A lower bound worked in full for NSO⁺, (4e, 4o)

The model geometry is linear, with these bond lengths in Å: N–S 1.45; S–O 1.43. H is the Coulomb Hamiltonian of 4 electrons in the 4 natural orbitals of a ¹A₁ CASSCF/cc-pVDZ solution, with 13 inner orbitals (9 a₁, 2 b₁, 2 b₂) kept full.

Orbitals (C2v labels; main atomic weights):
1 (b₁), 2 (b₂): mixed π; N 2p 57%, S 3p 28%
3 (b₁), 4 (b₂): π*(N–S, S–O); S 3p 44%, N 2p 42%

With E_pq = Σ_σ a†_pσ a_qσ, and leaving out the constant energy of the nuclei and inner orbitals, H = Σ h_pq E_pq + ½ Σ (pq|rs)(E_pq E_rs − δ_qr E_ps). The integrals below, rounded to whole millihartrees (mEh), define this finite model, whose lower bounds say nothing about the continuum. Those not related to them by permutation symmetry are zero.
h₁₁ = −2168, h₂₂ = −2168, h₃₃ = −1841, h₄₄ = −1841, h₁₃ = 231, h₂₄ = 231
(11|11) = 481, (22|22) = 481, (33|33) = 502, (44|44) = 502, (11|22) = 443, (11|33) = 479, (11|44) = 444, (22|33) = 444, (22|44) = 479, (33|44) = 462
(12|12) = 19, (13|13) = 156, (14|14) = 14, (23|23) = 14, (24|24) = 156, (34|34) = 20
(11|13) = −85, (11|24) = −75, (12|14) = −5, (12|23) = −5, (12|34) = 17, (13|22) = −75, (13|24) = 128, (13|33) = −85, (13|44) = −75, (14|23) = 14, (14|34) = −5, (22|24) = −85, (23|34) = −5, (24|33) = −75, (24|44) = −85

Enclose its lowest singlet energy E by a trial state and a certificate short enough to check.

Energy bounds are rounded outwards (lower ones down, upper ones up), and floors on eigenvalues and the certificate's constant are rounded down. Gaps come from the printed energies.

The determinant Φ with occupations |2200⟩ has E₀ = 2h₁₁ + 2h₂₂ + (11|11) + (22|22) + 4(11|22) − 2(12|12) = −5976. These orthogonal functions have its spin:
E₃₁E₄₂Φ, with squared norm 4 and coupling to Φ 4(13|24) − 2(14|23) = 484
E₃₁²Φ/2, with coupling to Φ (13|13) = 156, lies −2h₁₁ + 2h₃₃ − (11|11) + (33|33) − 4(11|22) + 4(22|33) + 2(12|12) − 2(23|23) = 689 above it
E₄₂²Φ/2, with coupling to Φ (24|24) = 156
E₃₁²E₄₂²Φ/4, with coupling to Φ 0
On Φ and these, H − E₀ has the lower triangle [0; 484, 3950; 156, 478, 689; 156, 478, 0, 689; 0, 484, 156, 156, 1424]. The coefficients 1, −0.08, −0.16, −0.16, 0.06 give E ≤ −5976 − 97.76/1.0804 ≤ −6066.48. Full CI, which is numerically exact, gives E ≤ −6069.104, so the correlation energy E₀ − E is 93.104 mEh.

On 4 electrons, H is a sum over pairs of K = (h + h′)/3 + v, where h and h′ act on the pair's two electrons and v is their repulsion. A singlet has on average 3 singlet and 3 triplet pairs. Each costs at least K's lowest eigenvalue for its spin (the D condition). The normalized pair 11 has 2×(−2168)/3 + 481 = −964.3, and 12 has (−2168 − 2168)/3 + 443 ± 19. Here are K's blocks, as rounded lower triangles, each with a floor on its eigenvalues that was proved by exact elimination.
Singlet 11, 13, 22, 24, 33, 44: [−964.3; −11.3, −701.3; 19.0, −7.1, −964.3; −7.1, 31.0, −11.3, −701.3; 156.0, −11.3, 14.0, −7.1, −725.3; 14.0, −7.1, 156.0, −11.3, 20.0, −725.3] ≥ −1049.7
Singlet 12, 14, 23, 34: [−983.3; −3.0, −878.3; −3.0, 145.0, −878.3; 142.0, −3.0, −3.0, −745.3] ≥ −1049.7
Triplet 12, 14, 23, 34: [−1021.3; 7.0, −906.3; −7.0, −111.0, −906.3; 114.0, 7.0, −7.0, −785.3] ≥ −1067.6
Triplet 13, 24: [−1013.3; 3.0, −1013.3] ≥ −1016.4
So E ≥ −3×1049.7 − 3×1067.6 = −6351.9, a gap of 304% of the correlation energy.

Holes give the Q condition. The full shell has the Fock elements F₁₁ = −2168 + 481 + 2×443 − 19 + 2×479 − 156 + 2×444 − 14 = 856, F₂₂ = −2168 + 481 + 2×443 − 19 + 2×444 − 14 + 2×479 − 156 = 856, F₃₃ = −1841 + 502 + 2×479 − 156 + 2×444 − 14 + 2×462 − 20 = 1241, F₄₄ = −1841 + 502 + 2×444 − 14 + 2×479 − 156 + 2×462 − 20 = 1241, F₁₃ = −229 and F₂₄ = −229, and the energy tr(h + F) = −3824. Its 4 holes have −F for h and the same repulsion, and form 3 singlet and 3 triplet pairs.
Singlet 11, 13, 22, 24, 33, 44: [−89.7; −12.3, −64.0; 19.0, −7.1, −89.7; −7.1, 31.0, −12.3, −64.0; 156.0, −12.3, 14.0, −7.1, −325.3; 14.0, −7.1, 156.0, −12.3, 20.0, −325.3] ≥ −411.9
Singlet 12, 14, 23, 34: [−108.7; −3.7, −241.0; −3.7, 145.0, −241.0; 142.0, −3.7, −3.7, −345.3] ≥ −411.9
Triplet 12, 14, 23, 34: [−146.7; 6.3, −269.0; −6.3, −111.0, −269.0; 114.0, 6.3, −6.3, −385.3] ≥ −431.2
Triplet 13, 24: [−376.0; 3.0, −376.0] ≥ −379.0
So E ≥ −3824 − 3×411.9 − 3×431.2 = −6353.3, a gap of 305%.

Subtracting squares first does better. Let γ_pq = ⟨E_pq⟩ and Γ_pq,rs = Σ_στ ⟨a†_pσ a†_qτ a_sτ a_rσ⟩ = Γ_qp,sr = Γ_rs,pq in a real state, so that ⟨H⟩ = Σ h_pq γ_pq + ½ Σ (pr|qs) Γ_pq,rs. ‖B‖² is ⟨B†B⟩ summed over any spin components, P†_pq = a†_p↑a†_q↓ + a†_q↑a†_p↓ (one term if p = q), and σ_pq = a†_p σ a_q with Pauli's matrices.
s₁ = ‖E₂₄ + 0.93E₁₃ + 0.33E₃₁ + 0.33E₄₂‖² = 0.1089γ₁₁ + 0.1089γ₂₂ + 0.8649γ₃₃ + γ₄₄ + 0.9738Γ₁₃,₃₁ + 1.1089Γ₂₄,₄₂ + 0.6138Γ₁₁,₃₃ + 1.2738Γ₁₂,₃₄ + 2.0778Γ₁₄,₃₂ + 0.66Γ₂₂,₄₄
s₂ = ‖P†₁₁ + 0.74P†₂₂ + 0.2P†₃₃ + 0.18P†₄₄‖² = 1.62 − γ₁₁ − 0.5476γ₂₂ − 0.04γ₃₃ − 0.0324γ₄₄ + 0.5Γ₁₁,₁₁ + 0.2738Γ₂₂,₂₂ + 0.02Γ₃₃,₃₃ + 0.0162Γ₄₄,₄₄ + 0.74Γ₁₁,₂₂ + 0.2Γ₁₁,₃₃ + 0.18Γ₁₁,₄₄ + 0.148Γ₂₂,₃₃ + 0.1332Γ₂₂,₄₄ + 0.036Γ₃₃,₄₄
s₃ = ‖E₂₃ + 0.9E₁₄ − 0.13E₂₁ − 0.11E₄₃‖² = 0.0169γ₁₁ + 1.0121γ₃₃ + 0.81γ₄₄ − 0.26γ₁₃ + 0.0169Γ₁₂,₂₁ + 0.81Γ₁₄,₄₁ + Γ₂₃,₃₂ + 0.0121Γ₃₄,₄₃ − 0.234Γ₁₁,₂₄ − 0.26Γ₁₂,₂₃ + 1.8Γ₁₃,₄₂ − 0.198Γ₁₃,₄₄ + 0.0286Γ₁₄,₂₃ − 0.22Γ₂₃,₃₄
s₄ = ‖E₁₂ + 0.88E₃₄ − 0.21E₁₄ − 0.18E₂₁‖² = 0.0324γ₁₁ + γ₂₂ + 0.8185γ₄₄ − 0.42γ₂₄ + 1.0324Γ₁₂,₂₁ + 0.0441Γ₁₄,₄₁ + 0.7744Γ₃₄,₄₃ − 0.36Γ₁₁,₂₂ + 0.0756Γ₁₁,₂₄ − 0.42Γ₁₂,₄₁ − 0.3168Γ₁₃,₂₄ + 1.76Γ₁₄,₂₃ − 0.3696Γ₁₄,₄₃
s₅ = ‖P†₁₁ − 0.25P†₁₃ + 0.18P†₃₃‖² = 1.1574 − 1.0625γ₁₁ − 0.0949γ₃₃ + 0.59γ₁₃ + 0.5Γ₁₁,₁₁ + 0.0625Γ₁₃,₁₃ + 0.0625Γ₁₃,₃₁ + 0.0162Γ₃₃,₃₃ − 0.5Γ₁₁,₁₃ + 0.18Γ₁₁,₃₃ − 0.09Γ₁₃,₃₃
s₆ = ‖E₂₁ + 0.89E₄₃ + 0.18E₁₄ + 0.06E₂₃‖² = γ₁₁ + 0.7957γ₃₃ + 0.0324γ₄₄ + 0.12γ₁₃ + Γ₁₂,₂₁ + 0.0324Γ₁₄,₄₁ + 0.0036Γ₂₃,₃₂ + 0.7921Γ₃₄,₄₃ + 0.36Γ₁₁,₂₄ + 0.12Γ₁₂,₂₃ + 0.0216Γ₁₃,₄₂ + 0.3204Γ₁₃,₄₄ + 1.78Γ₁₄,₂₃ + 0.1068Γ₂₃,₃₄
s₇ = ‖P†₂₂ − 0.26P†₂₄ + 0.2P†₄₄‖² = 1.1752 − 1.0676γ₂₂ − 0.1076γ₄₄ + 0.624γ₂₄ + 0.5Γ₂₂,₂₂ + 0.0676Γ₂₄,₂₄ + 0.0676Γ₂₄,₄₂ + 0.02Γ₄₄,₄₄ − 0.52Γ₂₂,₂₄ + 0.2Γ₂₂,₄₄ − 0.104Γ₂₄,₄₄
s₈ = ‖E₁₃ − 0.94E₂₄ + 0.05E₄₂ − 0.03E₃₁‖² = 0.0009γ₁₁ + 0.0025γ₂₂ + γ₃₃ + 0.8836γ₄₄ + 1.0009Γ₁₃,₃₁ + 0.8861Γ₂₄,₄₂ − 0.06Γ₁₁,₃₃ + 0.1564Γ₁₂,₃₄ − 1.883Γ₁₄,₃₂ − 0.094Γ₂₂,₄₄
s₉ = ‖σ₂₄ + 0.93σ₁₃ − 0.23σ₄₂ − 0.22σ₃₁‖² = 0.1452γ₁₁ + 0.1587γ₂₂ + 2.5947γ₃₃ + 3γ₄₄ − 1.8266Γ₁₃,₁₃ − 0.9133Γ₁₃,₃₁ − 2.1058Γ₂₄,₂₄ − 1.0529Γ₂₄,₄₂ + 1.2276Γ₁₁,₃₃ + 0.8678Γ₁₂,₃₄ + 1.7356Γ₁₂,₄₃ − 3.9224Γ₁₄,₂₃ − 1.9612Γ₁₄,₃₂ + 1.38Γ₂₂,₄₄
s₁₀ = ‖E₁₄ − 0.36E₂₁ + 0.16E₁₂ − 0.02E₃₄‖² = 0.1296γ₁₁ + 0.0256γ₂₂ + 1.0004γ₄₄ + 0.32γ₂₄ + 0.1552Γ₁₂,₂₁ + Γ₁₄,₄₁ + 0.0004Γ₃₄,₄₃ − 0.1152Γ₁₁,₂₂ − 0.72Γ₁₁,₂₄ + 0.32Γ₁₂,₄₁ + 0.0144Γ₁₃,₂₄ − 0.0064Γ₁₄,₂₃ − 0.04Γ₁₄,₄₃

In ⟨H⟩ − 179.8s₁ − 39s₂ − 44s₃ − 30s₄ − 37.9s₅ − 17s₆ − 35.8s₇ − 48.3s₈ − 12s₉ − 7s₁₀, these coefficients change:
constant: −1.62×39 − 1.1574×37.9 − 1.1752×35.8 ≥ −149.12
γ₁₁: −2168 − 0.1089×179.8 + 39 − 0.0169×44 − 0.0324×30 + 1.0625×37.9 − 17 − 0.0009×48.3 − 0.1452×12 − 0.1296×7 ≈ −2129.72
γ₂₂: −2168 − 0.1089×179.8 + 0.5476×39 − 30 + 1.0676×35.8 − 0.0025×48.3 − 0.1587×12 − 0.0256×7 ≈ −2160.21
γ₃₃: −1841 − 0.8649×179.8 + 0.04×39 − 1.0121×44 + 0.0949×37.9 − 0.7957×17 − 48.3 − 2.5947×12 ≈ −2128.85
γ₄₄: −1841 − 179.8 + 0.0324×39 − 0.81×44 − 0.8185×30 − 0.0324×17 + 0.1076×35.8 − 0.8836×48.3 − 3×12 − 1.0004×7 ≈ −2162.11
γ₁₃: 462 + 0.26×44 − 0.59×37.9 − 0.12×17 ≈ 449.04
γ₂₄: 462 + 0.42×30 − 0.624×35.8 − 0.32×7 ≈ 450.02
Γ₁₁,₁₁: 240.5 − 0.5×39 − 0.5×37.9 = 202.05
Γ₁₂,₂₁: 19 − 0.0169×44 − 1.0324×30 − 17 − 0.1552×7 ≈ −30.8
Γ₁₃,₁₃: 479 − 0.0625×37.9 + 1.8266×12 ≈ 498.55
Γ₁₃,₃₁: 156 − 0.9738×179.8 − 0.0625×37.9 − 1.0009×48.3 + 0.9133×12 ≈ −58.84
Γ₁₄,₄₁: 14 − 0.81×44 − 0.0441×30 − 0.0324×17 − 7 ≈ −30.51
Γ₂₂,₂₂: 240.5 − 0.2738×39 − 0.5×35.8 ≈ 211.92
Γ₂₃,₃₂: 14 − 44 − 0.0036×17 ≈ −30.06
Γ₂₄,₂₄: 479 − 0.0676×35.8 + 2.1058×12 ≈ 501.85
Γ₂₄,₄₂: 156 − 1.1089×179.8 − 0.0676×35.8 − 0.8861×48.3 + 1.0529×12 ≈ −75.96
Γ₃₃,₃₃: 251 − 0.02×39 − 0.0162×37.9 ≈ 249.61
Γ₃₄,₄₃: 20 − 0.0121×44 − 0.7744×30 − 0.7921×17 − 0.0004×7 ≈ −17.23
Γ₄₄,₄₄: 251 − 0.0162×39 − 0.02×35.8 ≈ 249.65
Γ₁₁,₁₃: −170 + 0.5×37.9 = −151.05
Γ₁₁,₂₂: 19 − 0.74×39 + 0.36×30 + 0.1152×7 ≈ 1.75
Γ₁₁,₂₄: −10 + 0.234×44 − 0.0756×30 − 0.36×17 + 0.72×7 ≈ −3.05
Γ₁₁,₃₃: 156 − 0.6138×179.8 − 0.2×39 − 0.18×37.9 + 0.06×48.3 − 1.2276×12 ≈ 19.18
Γ₁₁,₄₄: 14 − 0.18×39 = 6.98
Γ₁₂,₂₃: −10 + 0.26×44 − 0.12×17 = −0.6
Γ₁₂,₃₄: 256 − 1.2738×179.8 − 0.1564×48.3 − 0.8678×12 ≈ 9
Γ₁₂,₄₁: −10 + 0.42×30 − 0.32×7 = 0.36
Γ₁₂,₄₃: 28 − 1.7356×12 ≈ 7.17
Γ₁₃,₂₄: 34 + 0.3168×30 − 0.0144×7 ≈ 43.4
Γ₁₃,₃₃: −170 + 0.09×37.9 ≈ −166.59
Γ₁₃,₄₂: 28 − 1.8×44 − 0.0216×17 ≈ −51.57
Γ₁₃,₄₄: −10 + 0.198×44 − 0.3204×17 ≈ −6.73
Γ₁₄,₂₃: 34 − 0.0286×44 − 1.76×30 − 1.78×17 + 3.9224×12 + 0.0064×7 ≈ −3.2
Γ₁₄,₃₂: 256 − 2.0778×179.8 + 1.883×48.3 + 1.9612×12 ≈ −3.11
Γ₁₄,₄₃: −10 + 0.3696×30 + 0.04×7 ≈ 1.37
Γ₂₂,₂₄: −170 + 0.52×35.8 ≈ −151.38
Γ₂₂,₃₃: 14 − 0.148×39 ≈ 8.23
Γ₂₂,₄₄: 156 − 0.66×179.8 − 0.1332×39 − 0.2×35.8 + 0.094×48.3 − 1.38×12 ≈ 12.96
Γ₂₃,₃₄: −10 + 0.22×44 − 0.1068×17 ≈ −2.14
Γ₂₄,₄₄: −170 + 0.104×35.8 ≈ −166.28
Γ₃₃,₄₄: 20 − 0.036×39 ≈ 18.6
Sharing each, unrounded, among its equal moments gives new integrals, and a new K.
Singlet 11, 13, 22, 24, 33, 44: [−1015.71; −0.97, −979.81; 1.75, −7.07, −1016.30; −2.16, −4.08, −0.97, −1014.89; 19.18, −11.96, 8.23, −7.07, −920.02; 6.98, −4.76, 12.96, −11.50, 18.60, −942.10] ≥ −1019.76
Singlet 12, 14, 23, 34: [−1017.78; 0.18, −1017.12; −0.46, −3.15, −1015.75; 8.09, 0.52, −1.06, −985.55] ≥ −1019.77
Triplet 12, 14, 23, 34: [−956.17; −0.18, −956.10; −0.14, −0.05, −955.62; 0.92, −0.84, −1.07, −951.09] ≥ −956.35
Triplet 13, 24: [−862.13; 47.49, −862.96] ≥ −910.04
So E ≥ −149.12 − 3×1019.77 − 3×956.35 = −6077.48, a gap of 9.0%, and with the short trial state −6077.48 ≤ E ≤ −6066.48.

What each square buys, with the weights optimized afresh each time:
square | E ≥ with those up to it | E ≥ with all but it
s₁ | −6129.8 | −6336
s₂ | −6114.2 | −6118.3
s₃ | −6107.5 | −6094.7
s₄ | −6102.6 | −6104.1
s₅ | −6094.7 | −6089.3
s₆ | −6088.5 | −6091.1
s₇ | −6086.9 | −6084.1
s₈ | −6084.9 | −6086.1
s₉ | −6078.7 | −6084.9
s₁₀ | −6076.8 | −6078.7

A semidefinite program over all squares of aa, a†a† and a†a (DQG) certifies −6072.84 (a gap of 4.0%, in 0.06 s). Adding T1 and T2′, the sums of two squares of cubic operators whose three-electron terms cancel, gives −6070.285 (a gap of 1.3%, in 0.1 s).